Traces of powers of H for a Kitaev–Γ model on a triangle

Each site has a spin ½ with Pauli matrices X, Y, Z, and a string is a product of these. From symmetries and four moments of the spectrum, bound the lowest eigenvalue E₀ of
  H = Z₁Z₂ + Y₁Y₃ + X₂X₃ − X₁Y₂ − Y₁X₂ + 2X₁Z₃ + 2Z₁X₃ + 2Y₂Z₃ + 2Z₂Y₃

Bounds are rounded outwards (lower ones down, upper ones up). Percentages come from the rounded numbers as printed.

Let τ be the trace divided by 8, which picks out the constant term. Then τ(H) = 0 and τ(H²) = 1 + 1 + 1 + 1 + 1 + 4 + 4 + 4 + 4 = 21. The commuting pairs give
  2(Z₁Z₂)(−X₁Y₂) = −2Y₁X₂
  2(Z₁Z₂)(−Y₁X₂) = −2X₁Y₂
  2(Z₁Z₂)(2Z₁X₃) = 4Z₂X₃
  2(Z₁Z₂)(2Z₂Y₃) = 4Z₁Y₃
  2(Y₁Y₃)(−Y₁X₂) = −2X₂Y₃
  2(Y₁Y₃)(2X₁Z₃) = 4Z₁X₃
  2(Y₁Y₃)(2Z₁X₃) = 4X₁Z₃
  2(Y₁Y₃)(2Z₂Y₃) = 4Y₁Z₂
  2(X₂X₃)(−Y₁X₂) = −2Y₁X₃
  2(X₂X₃)(2Z₁X₃) = 4Z₁X₂
  2(X₂X₃)(2Y₂Z₃) = 4Z₂Y₃
  2(X₂X₃)(2Z₂Y₃) = 4Y₂Z₃
  2(−X₁Y₂)(−Y₁X₂) = 2Z₁Z₂
  2(−X₁Y₂)(2X₁Z₃) = −4Y₂Z₃
  2(−X₁Y₂)(2Y₂Z₃) = −4X₁Z₃
  2(2X₁Z₃)(2Z₁X₃) = 8Y₁Y₃
  2(2X₁Z₃)(2Y₂Z₃) = 8X₁Y₂
  2(2Y₂Z₃)(2Z₂Y₃) = 8X₂X₃
so H² = 21 − 2Y₁X₂ + 6X₁Y₂ + 4Z₂X₃ + 4Z₁Y₃ − 2X₂Y₃ + 4Z₁X₃ + 4Y₁Z₂ − 2Y₁X₃ + 4Z₁X₂ + 4Z₂Y₃ + 2Z₁Z₂ + 8Y₁Y₃ + 8X₂X₃. Pairing equal strings, τ(H³) = 2 + 8 + 8 − 6 + 2 + 2·4 + 2·4 = 30 and τ(H⁴) = 21² + 2² + 6² + 4² + 4² + 2² + 4² + 4² + 2² + 4² + 4² + 2² + 8² + 8² = 717.

By Samuelson's inequality, a value taken by a fraction w of a list is within √(variance·(1/w − 1)) of its mean. With w = 1/8, E₀ ≥ −√(21·7) = −7√3 ≥ −12.1244. But every term has an even number of spins and the number of sites is odd, so by Kramers' theorem every level is at least double. Then w = 1/4 and E₀ ≥ −3√7 ≥ −7.9373.

The same inequality holds for the spectrum of (H − 5/2)². For (H − a)², the mean is τ(H²) + a² and the variance is τ(H⁴) − τ(H²)² − 4aτ(H³) + 4a²τ(H²). Here the mean is 21 + 25/4 = 109/4 and the variance is 717 − 441 − 300 + 525 = 501. So (E₀ − 5/2)² ≤ 109/4 + √(501·3) = 109/4 + 3√167, and E₀ ≥ −5.6252.

The best mixed state proportional to (H − b)² has as its energy the lower root of τ(H²)x² − τ(H³)x − τ(H²)². From 21x² − 30x − 441 = 0, E₀ ≤ −3.9236. To do better, take the state (unnormalized, with Z = 1 on ↑):
  5|↑↑↑⟩ − 6i|↑↓↑⟩ + (1 + 2i)|↑↓↓⟩ − 6|↓↑↑⟩ + (−1 + 2i)|↓↑↓⟩ + 5i|↓↓↑⟩ + (−1 + i)|↓↓↓⟩ on sites 1, 2 and 3, with ⟨X₁Y₂⟩ = 57/67, ⟨X₁Z₃⟩ = ⟨Y₂Z₃⟩ = −61/67, ⟨Y₁X₂⟩ = −7/67, ⟨Y₁Y₃⟩ = ⟨X₂X₃⟩ = 21/67, ⟨Z₁Z₂⟩ = −15/67, ⟨Z₁X₃⟩ = ⟨Z₂Y₃⟩ = −23/67
This gives ⟨H⟩ = −15/67 + 21/67 + 21/67 − 57/67 + 7/67 + 2·(−61/67) + 2·(−23/67) + 2·(−61/67) + 2·(−23/67) = −359/67 ≤ −5.3582.

Hence −5.6252 ≤ E₀ ≤ −5.3582, a gap of 5.0% of the trial energy's depth below the spectrum's mean (at 0). Numerically (uncertified) E₀ ≈ −5.3690, so the lower bound has 96% of the slack.